Consistent marginals for the spin-1 XXZ chain with a field along x

Each site n ∈ ℤ has a spin Sₙ of length 1 (ħ = 1), and

H = Σₙ [SˣₙSˣₙ₊₁ + SʸₙSʸₙ₊₁ + 2 SᶻₙSᶻₙ₊₁ − 1.5 Sˣₙ].

Bound the ground-state energy per site, e, by requiring a cluster's density matrix to look translation invariant.

Gaps and percentages come from the printed, rounded numbers, unless stated otherwise.

On S₁S₂S₃, sharing each term equally among its copies gives

K = (1/2) (Sˣ₁Sˣ₂ + Sʸ₁Sʸ₂ + Sˣ₂Sˣ₃ + Sʸ₂Sʸ₃) + Sᶻ₁Sᶻ₂ + Sᶻ₂Sᶻ₃ − (1/2) (Sˣ₁ + Sˣ₂ + Sˣ₃),

whose translates add up to H. The lowest of the 27 levels of K is −2.5813. So e ≥ −2.582 (bounds are verified and rounded outwards). Averaged over translations, the true state has the same reduced density matrix (marginal) on S₁S₂ and S₂S₃, and minimizing ⟨K⟩ under that condition raises the bound to −2.383. To see what matters, each row below requires one more operator to have the same mean on all its copies in the cluster. Each was picked for its gain and simplicity, from up to 13 tried at that step.

operator | copies' means in the previous optimal density matrix | e ≥ | part of the full gain so far | lost if only this row is dropped (from unrounded values)
Sˣₙ | 0.56, −0.20, 0.56 | −2.434 | 74% | 3%
(Sᶻₙ)² | 0.922, 0.865, 0.922 | −2.389 | 97% | 3%
Sˣₙ(Sᶻₙ₊₁)² | 0.235, 0.246 | −2.389 | 97% | under 0.1%
(Sᶻₙ)²Sˣₙ₊₁ | 0.247, 0.237 | −2.388 | 97% | 0.2%
(Sᶻₙ)²(Sˣₙ₊₁)² | 0.489, 0.483 | −2.388 | 97% | 0.9%
(Sˣₙ)² | 0.556, 0.555, 0.560 | −2.387 | 98% | 0.8%
Sˣₙ(Sˣₙ₊₁)² | 0.081, 0.070 | −2.386 | 98% | 0.5%

The multipliers of these conditions add terms that cancel between translates. Rounded, they give the certificate

K′ = 0.5 (Sˣ₁Sˣ₂ + Sʸ₁Sʸ₂) + 0.5 (Sˣ₂Sˣ₃ + Sʸ₂Sʸ₃) + Sᶻ₁Sᶻ₂ + Sᶻ₂Sᶻ₃ − 0.3 Sˣ₁ − 1.05 Sˣ₂ − 0.15 Sˣ₃ + 0.1 (Sᶻ₁)² − 0.5 (Sᶻ₂)² + 0.4 (Sᶻ₃)² − 0.1 Sˣ₁(Sᶻ₂)² + 0.1 Sˣ₂(Sᶻ₃)² + 0.1 (Sᶻ₁)²Sˣ₂ − 0.1 (Sᶻ₂)²Sˣ₃ + 0.45 (Sᶻ₁)²(Sˣ₂)² − 0.45 (Sᶻ₂)²(Sˣ₃)² − 0.4 (Sˣ₂)² + 0.4 (Sˣ₃)² + 0.15 Sˣ₁(Sˣ₂)² − 0.15 Sˣ₂(Sˣ₃)².

The lowest of the 27 levels of K′ is −2.3868. So e ≥ −2.387. The last row's −2.386 uses the multipliers before rounding, and the full −2.383 uses all the conditions, in separate certificates.

Matrix-product states of bond dimension χ give e ≤ −2.326 (χ = 2) and −2.329 (χ = 4 to 32). The best product state found has −2.188, so the correlation energy is about 0.141. The table's three lower bounds impose no condition, equal means for the terms of H, and equal marginals. The gap from the third to −2.329 is given relative to the correlation energy.

cluster | states | no condition | terms of H | marginals | gap | time
S₁S₂ | 9 | −2.743 | −2.743 | −2.743 | 294% | 0.02 s
S₁S₂S₃ | 27 | −2.582 | −2.434 | −2.383 | 38% | 0.03 s
S₁…S₄ | 81 | −2.440 | −2.355 | −2.347 | 13% | 0.1 s

Hence −2.347 ≤ e ≤ −2.329. The lower bound comes from the marginals on S₁…S₄, by a separate certificate that is not printed. On S₁…S₄, operators outside H close 31% of the gap left at −2.355.

uncertified mean (a selection) | optimum on 3 spins | on 4 | trial state
SˣₙSˣₙ₊₁ + SʸₙSʸₙ₊₁ | −0.381 | −0.317 | −0.266
SᶻₙSᶻₙ₊₁ | −0.817 | −0.848 | −0.873
Sˣₙ | 0.245 | 0.223 | 0.212
(Sᶻₙ)² | 0.891 | 0.915 | 0.930
Sˣₙ(Sᶻₙ₊₁)² | 0.240 | 0.233 | 0.228
(Sᶻₙ)²Sˣₙ₊₁ | 0.240 | 0.233 | 0.228
(Sᶻₙ)²(Sˣₙ₊₁)² | 0.477 | 0.487 | 0.500
(Sˣₙ)² | 0.543 | 0.531 | 0.540

The optimum has entropy 0.66 bits on S₁S₂S₃ but 1.36 on S₁S₂, a drop that no translation-invariant state can have. On S₁…S₄ the drop is 1.2 bits.

With coefficient g on O = Sˣₙ, equal marginals within S₁…S₄ and freshly optimized trial states with χ ≤ 16 give:

g | e ≥ | e ≤ | product state | gap | ⟨O⟩ at the optimum | in the trial state
−0.375 | −2.214 | −2.181 | −2.012 | 20% | 0.029 | 0.052
−0.75 | −2.232 | −2.211 | −2.047 | 13% | 0.066 | 0.104
−1.5 | −2.347 | −2.329 | −2.188 | 13% | 0.223 | 0.212
−2.25 | −2.542 | −2.531 | −2.422 | 10% | 0.319 | 0.327
−3 | −2.840 | −2.821 | −2.750 | 27% | 0.454 | 0.449